Boundary terms in a cluster bound for the spinless model with two repulsions on the chain at n = 2/5

Spinless fermions move on an infinite one-dimensional lattice. The bonds are of two types:
  α: j–(j+1), with t = 1, V = 4
  β (farther pairs): j–(j+2), with t = 0, V = 3
Each site has four bonds.

  H = Σ_bonds [−t T_ij + V n_i n_j],

with T_ij = c†_i c_j + h.c. and n_i = c†_i c_i. There are n = 2/5 fermions per site, and e is the ground-state energy per site.

Take 9 consecutive sites, numbered 1 to 9. Which equalities between the means of equivalent operators raise its lower bound on e most, once the weights of H's own terms are optimized?

Bounds are rounded outwards (lower ones down, upper ones up). Gaps and percentages come from the printed numbers.

Averaging a ground state over the lattice's symmetries keeps its energy and gives equivalent terms equal means. So if a cluster operator h has the same total coefficient, for each type of term, as one cell of H − μ Σ n_i, then e − 0.4μ = ⟨h⟩, which is at least the lowest level λ of h over all sectors of particle number. Each bound has its own best μ, and a cluster's means refer to a mixture of the lowest states of h with the right density. The cluster has the bonds α 12 23 34 45 56 67 78 89, β 13 24 35 46 57 68 79. Equal weights give
  h = −0.125(T_12 + T_23 + T_34 + T_45 + T_56 + T_67 + T_78 + T_89) + 0.5(n_1 n_2 + n_2 n_3 + n_3 n_4 + n_4 n_5 + n_5 n_6 + n_6 n_7 + n_7 n_8 + n_8 n_9) + (3/7)(n_1 n_3 + n_2 n_4 + n_3 n_5 + n_4 n_6 + n_5 n_7 + n_6 n_8 + n_7 n_9) − μ[(1/9)(n_1 + n_2 + n_3 + n_4 + n_5 + n_6 + n_7 + n_8 + n_9)],
and e ≥ −0.15123 at μ ≈ 3.99. The largest sector has 126 states. Some of the means that should agree are (uncertified)
  T_12 0.757, T_23 0.242, T_34 0.485, T_45 0.535;
  n_1 n_2 0.026, n_2 n_3 0.033, n_3 n_4 0.003, n_4 n_5 0.043;
  n_1 n_3 0.131, n_2 n_4 0.050, n_3 n_5 0.025, n_4 n_6 0.167;
  n_1 0.725, n_2 0.278, n_3 0.187, n_4 0.430, n_5 0.361.
The optimized weights, at μ = 5.111, round to
  h = −0.075(T_12 + T_89)/2 − 0.106(T_23 + T_78)/2 − 0.422(T_34 + T_67)/2 − 0.397(T_45 + T_56)/2 + 0.329(n_1 n_2 + n_8 n_9)/2 + 1.094(n_2 n_3 + n_7 n_8)/2 + 0.969(n_3 n_4 + n_6 n_7)/2 + 1.608(n_4 n_5 + n_5 n_6)/2 + 0.645(n_1 n_3 + n_7 n_9)/2 + 0.773(n_2 n_4 + n_6 n_8)/2 + 0.842(n_3 n_5 + n_5 n_7)/2 + 0.74 n_4 n_6 − 0.379(n_1 + n_9)/2 − 0.85(n_2 + n_8)/2 − 1.282(n_3 + n_7)/2 − 1.722(n_4 + n_6)/2 − 0.878 n_5.
With 0, 1, 2, … fermions the lowest levels are about 0.00, −1.19, −1.86, −2.017, −2.017, −1.983, −1.78, −1.16, 0.01, 1.89. The proved minimum gives e ≥ −2.01681 + 5.111 × 0.4 = 0.02759. A separate certificate, not shown, has less rounded coefficients, and its own minimum over all particle numbers gives 0.02767.

Upper bounds come from trial states. Uncorrelated sites, filled at random, have energy 1.12. A Hartree–Fock state with about equal densities on all sites gives e ≤ 0.12171. Matrix-product states of bond dimension 16, 40 and 100 give e ≤ 0.04984, 0.04966 and 0.04964. A gap is the distance from a lower bound to 0.04964, relative to the energy 1.12 − 0.04964 = 1.07036 gained over the uncorrelated sites.

If operators F and G are equivalent in the lattice, a multiple of F − G may be added to h, and the best one forces ⟨F⟩ = ⟨G⟩. Below, operators are averaged over the permutations generated by (1 9)(2 8)(3 7)(4 6). For the five types of operator whose means disagree most, among simple ones on up to three orbitals, imposing just the most violated relation gives
  T_28 − T_17, with mean 0.042: e ≥ 0.02791;
  n_3 T_12 − n_1 T_23, with mean 0.029: e ≥ 0.02968;
  n_1 T_35 − n_5 T_13, with mean 0.029: e ≥ 0.02868;
  n_5 T_24 − n_1 T_24, with mean 0.028: e ≥ 0.02858;
  n_4 T_89 − n_1 T_56, with mean 0.023: e ≥ 0.02869.
Each step below makes such trials and keeps the best, reoptimizing all coefficients.
step | F | G | ⟨F⟩, ⟨G⟩ before | both after | lower bound | its rise as a share of the starting gap
1 | n_3 T_12 | n_1 T_23 | 0.159, 0.130 | 0.149 | 0.02968 | 9.1%
2 | n_4 T_28 | n_3 T_17 | 0.077, 0.059 | 0.067 | 0.02989 | 1.0%
3 | T_24 | T_13 | 0.180, 0.156 | 0.171 | 0.03009 | 0.9%
4 | n_3 T_15 | n_4 T_26 | −0.061, −0.071 | −0.066 | 0.03023 | 0.6%
5 | n_4 T_89 | n_2 T_67 | 0.236, 0.228 | 0.232 | 0.03037 | 0.6%
6 | n_3 T_57 | n_5 T_13 | 0.065, 0.057 | 0.061 | 0.03052 | 0.7%
7 | n_5 T_24 | n_1 T_24 | 0.142, 0.132 | 0.137 | 0.03068 | 0.7%
8 | n_1 T_26 | n_4 T_59 | −0.062, −0.067 | −0.065 | 0.03075 | 0.3%
9 | n_1 T_35 | n_4 T_68 | 0.064, 0.058 | 0.060 | 0.03092 | 0.8%

At step 6 the largest mismatch, 0.009 between T_26 and T_37, would have gained 0.00004, against 0.00015 for the one kept.

Optimizing the weights of H's terms imposes 13 relations and gives 0.02767. Whole families add to that:
family | more relations | lower bound | share of that gap closed
+ n_k n_i n_j | 28 | 0.03006 | 11%
+ T_ij | 9 | 0.02884 | 5.3%
+ n_i n_j | 6 | 0.02841 | 3.4%
+ the families on up to two orbitals together | 15 | 0.02955 | 8.6%
+ the families on up to three orbitals together | 127 | 0.03152 | 18%
The single families' largest mismatches at the optimized weights are n_1 n_2 n_7 0.018 against n_1 n_6 n_7 0.011; T_28 0.173 against T_17 0.131; n_2 n_8 0.156 against n_1 n_7 0.149.
The last row includes 84 relations from families that were not tried alone. The last row took 9 s from a warm start, and the nine chosen relations reach 84% of its gain over their starting point.

The gap 0.01812 of the best bound splits among the terms of H by the difference of their uncertified means:
term | coefficient per site | mean in the bound | in the best trial state | part of the gap
T_ij on α bonds | −1 | 0.56616 | 0.55323 | 0.01293
n_i n_j on α bonds | 4 | 0.05583 | 0.05623 | 0.00160
n_i n_j on β bonds | 3 | 0.12479 | 0.12597 | 0.00354
These approximate parts add up to 0.01807.

Result: 0.03152 ≤ e ≤ 0.04964, a gap of 1.7%. The lower bound comes from adding the families on up to three orbitals together, by a separate certificate that is not shown. The best mean-field energy found, 0.12171, is too high by 0.07207 to 0.09019.